The ground-state spin of Fe₄Ni₃ as a strip of 5 edge-sharing triangles

Sites 1, 3, 5, 7 are Fe³⁺ (s = 5/2); sites 2, 4, 6 are Ni²⁺ (s = 1). H = Σ J Sᵢ·Sⱼ over 11 bonds (model values, cm⁻¹):
J = 20 on 3–4, 4–5
J = 10 on 1–2, 1–3, 2–3, 3–5, 5–6, 5–7, 6–7
J = −8 on 2–4, 4–6
Without diagonalizing, which total spin from 0 to 13 has the least energy E(S)? M is the total Sᶻ.

Bounds are rounded outwards (lower ones down, upper ones up). Differences and the percentage come from the printed bounds.

Lieb–Mattis fails on the loop 1–2–3–1, with its 3 antiferromagnetic bonds. A best collinear state turns 3, 7 down and frustrates 1–2, 4–5, 5–6, for an energy −403.5 + 2×100 = −203.5 and |M| = 3.

S(A) sums the spins on the sites A, and a ⊗ b → c gives the sizes of two spins and of their sum. In a coupled state Sᵢ acts as gᵢS(A) (projection theorem), with g = 1 at first. Joining A to B adds the energy K times the product S(A)·S(B), where K = Σ J gᵢgⱼ over the bonds between them:
  Align S(1,5) to 5: g = 1/2.
  Align S(2,4) to 2: g = 1/2, inner bonds −8×1 = −8.
  S₆ with S₇, 1 ⊗ 5/2 → 5/2: product (8.75 − 2 − 8.75)/2 = −1, K = 10, energy −10; g scales by (2 − 1)/8.75 = 4/35 and 31/35.
  S(2,4) with S₃, 2 ⊗ 5/2 → 5/2: product (8.75 − 6 − 8.75)/2 = −3, K = 10×(1/2) + 20×(1/2) = 15, energy −45; g scales by (6 − 3)/8.75 = 12/35 and 23/35.
  S(2,3,4) with S(6,7), 5/2 ⊗ 5/2 → 5: product (30 − 8.75 − 8.75)/2 = 6.25, K = −8×(4/35)×(6/35) = −192/1225, energy −48/49; g scales by 1/2 and 1/2.
  S(1,5) with S(2,3,4,6,7), 5 ⊗ 5 → 0: product (0 − 30 − 30)/2 = −30, K = 10×(3/35)×(1/2) + 2×10×(23/70)×(1/2) + 20×(3/35)×(1/2) + 10×(2/35)×(1/2) + 10×(31/70)×(1/2) = 99/14, energy −1485/7.
So min E ≤ −8 − 10 − 45 − 48/49 − 1485/7 = −13530/49, with S = 0. A matrix-product state certifies E(0) ≤ −289.71. Any sector with a lower bound above that is out.

Split H − 39M into solvable pieces, whose minima add up to a lower bound. M′ is a piece's own M:
  2 S₁·S₂ − 7M′ is least at 5/2 ⊗ 1 → 5/2: 2×(−1) − 7×(5/2) = −19.5; likewise S₆·S₇
  −8 S₂·S₄ is least at 1 ⊗ 1 → 2: 8×(−1) = −8; likewise S₄·S₆
  2 S₃·S(1,2,4) − 8M′ is least at 5/2 ⊗ 9/2 → 3: 2×(−10.75) − 8×3 = −45.5; likewise S₅·S(4,6,7)
  8 S₄·S(3,5) is least at 1 ⊗ 5 → 4: 8×(−6) = −48
  4 S(1,2,3)² − 24M′ is least at spin 2: 4×6 − 24×2 = −24; likewise S(5,6,7)²
  5 S(3,4,5)² − 7M′ is least at spin 0: 5×0 − 7×0 = 0
Bonds in several pieces get their full J: 8 + 2 = 10 on 1–2, 1–3, 2–3; 10 + 8 + 2 = 20 on 3–4 (and bonds equivalent by symmetry). The pieces' fields total 24 + 8 + 7 = 39 on 1, 2, 3, 5, 6, 7; 2×8 + 7 = 23 on 4. The field missing on single spins costs at most 16×1 = 16. Subtract the squares' s(s+1) terms, 253.5. The sum is −2×19.5 − 2×8 − 2×45.5 − 48 − 2×24 − 16 − 253.5 = −511.5, so at M = S, E(S) ≥ −511.5 + 39S. That reaches −289.71 at S ≈ 5.69, and excludes S ≥ 6.

A moment bound minimizes ⟨H⟩ requiring only ⟨O†O⟩ ≥ 0 for spin polynomials O of a given degree (at degree 3, scalars and vectors on connected sites), and that S² acts as S(S+1) in the moments used. Optimality adds two facts about a sector's lowest state: ⟨[H, Sᵢ·Sⱼ×Sₖ]⟩ = 0, and ⟨[O, [H, O]]⟩ ≥ 0 for O = Σ c Sᵢ·Sⱼ. Certified bounds on E(S) (costs are for S = 0), with a dash where one wasn't run:
S | multiplets | degree 1 (12 moments, <0.1 s) ≥ | degree 2 (135, <0.1 s) ≥ | + optimality (135, 0.2 s) ≥ | + degree 3 (588, 1 s) ≥ | trial ≤
0 | 117 | −349.21 | −295.68 | −295.03 | −290.13 | −289.71
1 | 330 | −353.96 | −296.14 | −295.09 | −290.44 | −289.50
2 | 486 | −351.40 | −290.92 | −289.72 | −284.90 | −283.77
3 | 567 | −343.86 | −280.24 | – | – | –
4 | 571 | −331.11 | −263.70 | – | – | –
5 | 510 | −312.30 | −239.23 | – | – | –
The spins not listed are already excluded.

Degree 1 removes none; degree 2 removes S = 3, 4 and 5; optimality removes none; degree 3 removes S = 2. E(0) is enclosed to 0.42 cm⁻¹ (0.14% of 289.71). The bounds don't decide between S = 0 and 1. The trial energy for S = 1 is 0.21 cm⁻¹ above that for 0, and E(1) is enclosed to 0.94. The collinear 3 is ruled out.

Uncertified, symmetrized ⟨Sᵢ·Sⱼ⟩ at S = 0 in the last relaxation (trial state in brackets), for one bond of each symmetry class: −1.51 (−1.44) on 1–2, −6.44 (−6.42) on 1–3, −0.78 (−0.86) on 2–3, 0.77 (0.77) on 2–4, −1.58 (−1.57) on 3–4, −4.02 (−4.02) on 3–5.